Building the Kantorovich potential of three electrons on 11 sites of a triangular lattice

A finite lattice model has three electrons, at most one per site. Along two unit vectors at 60°, the sites are A (1,0), B (2,0), C (3,0), D (1,1), E (2,1), F (3,1), G (0,2), H (1,2), J (2,2), K (3,2), L (1,3):

  A B C
   D E F
  G H J K
     L

The Coulomb pair energy 100/r is rounded to w = 100, 58, 50, 38, 33, 29 at squared distances r² = 1, 3, 4, 7, 9, 12. The mean occupations are ρ = A 0.1, B 0.2, C 0.3, D 0.2, E 0.3, F 0.9, G 0.1, H 0.2, J 0.3, K 0.3, L 0.1. A plan is a mixture of configurations (lists of occupied sites) with these means, and V is the least mean repulsion of any plan. No quantum state with these occupations has less.

The pair energies are
    B   C   D   E   F   G   H   J   K   L
A 100  50 100  58  38  58  50  38  29  33
B     100 100 100  58  50  58  50  38  38
C          58 100 100  38  50  58  50  38
D             100  50 100 100  58  38  50
E                 100  58 100 100  58  58
F                      38  58 100 100  50
G                         100  50  33  58
H                             100  50 100
J                                 100 100
K                                      58

Given any potential u on the sites, call a configuration's repulsion minus its sum of u its net energy. If c is the lowest of the 165 net energies, averaging gives V ≥ c + Σ u_i ρ_i. Start from u = 0. The lowest configurations are AGK, AKL, so V ≥ c = 58 + 29 + 33 = 120.

If every lowest configuration has at most k electrons in a set S, but ρ(S) > k, raising u on S by δ gains δ(ρ(S) − k), until a fuller configuration ties. Each step scans many sets for an S with a large gain. It lists the configurations that are lowest, then one that ties with them soonest and its present net energy.
1. S = DEFJK has ρ = 2 but gets 1 from AGK, AKL. AEK has 2 there, at 145, so δ = 25. Now u = (0, 0, 0, 25, 25, 25, 0, 0, 25, 25, 0), c = 95, V ≥ 145.
2. S = BCEFHJ has ρ = 2.2 but gets at most 1 from AEK, AGK, AKL. ACJ has 2 there, at 146 − 25 = 121, so δ = 26. Now u = (0, 26, 26, 25, 51, 51, 0, 26, 51, 25, 0), c = 69, V ≥ 176.2.
3. S = CEF has ρ = 1.5 but gets at most 1 from ACJ, AEK, AFH, BFG, BFL, BHK, CGJ. AEF has 2 there, at 196 − 51 − 51 = 94, so δ = 25. Now u = (0, 26, 51, 25, 76, 76, 0, 26, 51, 25, 0), c = 44, V ≥ 188.7.
4. S = FK has ρ = 1.2 but gets at most 1 from ACJ, AEF, AEK, AFH, BFG, BFL, CGJ, EFG. DFK has 2 there, at 188 − 25 − 76 − 25 = 62, so δ = 18. Now u = (0, 26, 51, 25, 76, 94, 0, 26, 51, 43, 0), c = 26, V ≥ 192.3.
5. S = CFJ has ρ = 1.5 but gets at most 1 from AEF, AEK, AFH, BFG, BFL, DFK, EFG. AFJ has 2 there, at 176 − 94 − 51 = 31, so δ = 5. Now u = (0, 26, 56, 25, 76, 99, 0, 26, 56, 43, 0), c = 21, V ≥ 194.8.
6. S = CEFJKL has ρ = 2.2 but gets at most 2 from AEF, AFH, AFJ, BFG, BFL, CFG, DFK, EFG. CEK has 3 there, at 208 − 56 − 76 − 43 = 33, so δ = 12. Now u = (0, 26, 68, 25, 88, 111, 0, 26, 68, 55, 12), c = −3, V ≥ 197.2.
7. S = BCDEFHJ has ρ = 2.4 but gets 2 from AEF, AFJ, BFL, CEK, CFG, CFL, DFK, EFG, EFL. BFJ has 3 there, at 208 − 26 − 111 − 68 = 3, so δ = 6. Now u = (0, 32, 74, 31, 94, 117, 0, 32, 74, 55, 12), c = −15, V ≥ 199.6.

The lowest configurations can now be mixed into ρ, and such a plan attains the bound:
probability | configuration | repulsion | sum of u
0.2 | BFJ | 58 + 50 + 100 = 208 | 223
0.2 | CFH | 100 + 50 + 58 = 208 | 223
0.2 | DFK | 50 + 38 + 100 = 188 | 203
0.1 | AFJ | 38 + 38 + 100 = 176 | 191
0.1 | CEK | 100 + 50 + 58 = 208 | 223
0.1 | EFG | 100 + 58 + 38 = 196 | 211
0.1 | EFL | 100 + 58 + 50 = 208 | 223
Hence V = 0.2·208 + 0.2·208 + 0.2·188 + 0.1·176 + 0.1·208 + 0.1·196 + 0.1·208 = 199.6, which is 85.89 below the mean field, Σ_{i<j} w_ij ρ_i ρ_j = 285.49. Relative to that 85.89, the gap was 93% initially, 27% after step 2, 8.5% after step 4 and 2.8% after step 6.

Since c doesn't depend on ρ, the same u is a tangent bound for every other density:
charge moved | tangent bound | exact | an optimal plan
0.1 from D to K | 199.6 + 0.1·24 = 202 | 203.8 | 0.2 BFJ + 0.2 EFK + 0.1 AFJ + 0.1 CFH + 0.1 CFL + 0.1 CHK + 0.1 DFK + 0.1 EFG
0.2 from K to J | 199.6 + 0.2·19 = 203.4 | 203.6 | 0.2 BFJ + 0.2 CFH + 0.2 DFJ + 0.1 AFJ + 0.1 CEK + 0.1 EFG + 0.1 EFL
0.3 from F to H | 199.6 − 0.3·85 = 174.1 | 181.4 | 0.3 CHK + 0.2 BFH + 0.2 DFJ + 0.1 AEJ + 0.1 EFG + 0.1 EFL
0.3 from K to D | 199.6 − 0.3·24 = 192.4 | 195.4 | 0.2 BFH + 0.2 CDF + 0.2 DFJ + 0.1 AEF + 0.1 CDJ + 0.1 EFG + 0.1 EFL